A particle in a convex heptagon

The vertices are A(0, 0), B(6, 1), C(10, 2), D(9, 7), E(4, 8), F(2, 8) and G(1, 7). Bound the lowest eigenvalue λ of the continuum −∇² with hard walls.

Bounds are rounded outwards (lower ones down, upper ones up), and mean energies are rounded up. Gaps and errors come from the printed bounds.

Each side has a linear function d that vanishes on it, and a point's distance from it is d/|∇d|.

side | function | length | value at (5, 4) | length/distance
AB | d₁ = 6y − x | √37 | 19 | 37/19
BC | d₂ = 4y + 2 − x | √17 | 13 | 17/13
CD | d₃ = 52 − 5x − y | √26 | 23 | 26/23
DE | d₄ = 44 − x − 5y | √26 | 19 | 26/19
EF | d₅ = 8 − y | 2 | 4 | 1/2
FG | d₆ = x + 6 − y | √2 | 7 | 2/7
GA | d₇ = 7x − y | 5√2 | 31 | 50/31

The area is S = 60, the perimeter P = 30.889, and the last column adds up to Q = 8.1525. As 36d₁ + 41d₄ + 11d₇ = 1804, the inradius is R ≤ 1804/(36√37 + 41√26 + 55√2) ≤ 3.567. With j = 2.4048255… the first zero of J₀, the classical inequalities for convex regions give:

name | inequality | bound
Hersch | λ ≥ (π/2R)² | 0.1939
Makai | λ ≥ (πP/4S)² | 0.1634
Faber–Krahn | λ ≥ πj²/S | 0.3028
Pólya–Szegő | λ ≤ j²Q/2S | 0.3929
Pólya | λ ≤ (πP/2S)² | 0.6540

Next, |∇ψ|² = (∂yψ)² + (∂xψ)². The longest chords in these directions are (23/3)×(0, 1) (between F and (2, 1/3)) and (68/7)×(1, 0) (between C and (2/7, 2)). On a chord t×v, the squared derivative along v costs at least π²/t², so λ ≥ π²(9/529 + 49/4624) ≥ 0.2725.

Barta's bound is the infimum of −∇²φ/φ for a positive φ. With φ = d₁ d₃^0.8 d₄^0.6 d₅^0.4 d₇ that ratio is

4.16/d₃² + 6.24/d₄² + 0.24/d₅² + 1.6/(d₁d₃) + 34.8/(d₁d₄) + 4.8/(d₁d₅) + 26/(d₁d₇) − 9.6/(d₃d₄) − 0.64/(d₃d₅) + 54.4/(d₃d₇) − 2.4/(d₄d₅) + 2.4/(d₄d₇) − 0.8/(d₅d₇).

Exact Bernstein coefficients on 16 triangles show it to be at least 0.248. At (4.9, 5), where d = (25.1, 17.1, 22.5, 14.1, 3, 5.9, 29.3), it is 0.2493. This bound is below Faber–Krahn's.

Crouzeix–Raviart elements prove λ₂ ≥ 0.720, so Temple's bound is mean − variance/(0.720 − mean). The trial states are d₁d₂d₃d₄d₅d₆d₇ times a polynomial. The mean energy and variance below belong to the polynomial that is best for Temple, and Rayleigh's upper bound has its own.

degree | terms | mean | variance | Temple | Rayleigh | gap/Rayleigh | time
0 | 1 | 0.4067 | 0.204 | no bound | 0.4067 | – | 6 ms
1 | 3 | 0.3974 | 0.142 | no bound | 0.3925 | – | 7 ms
2 | 6 | 0.3831 | 0.130 | no bound | 0.3581 | – | 9 ms
4 | 15 | 0.3787 | 0.11762 | 0.0340 | 0.3469 | 90% | 10 ms
6 | 28 | 0.3753 | 0.1053 | 0.0698 | 0.3428 | 80% | 20 ms
8 | 45 | 0.3724 | 0.0942 | 0.1013 | 0.3411 | 70% | 40 ms

Lehmann–Goerisch with 836 quintic finite-element functions gives 0.3391019 ≤ λ ≤ 0.3391023. Measured from the latter, Temple's error at degree 8 is about 120 times Rayleigh's. At B, with 175.4°, ψ grows as r^1.03, but these polynomials as r².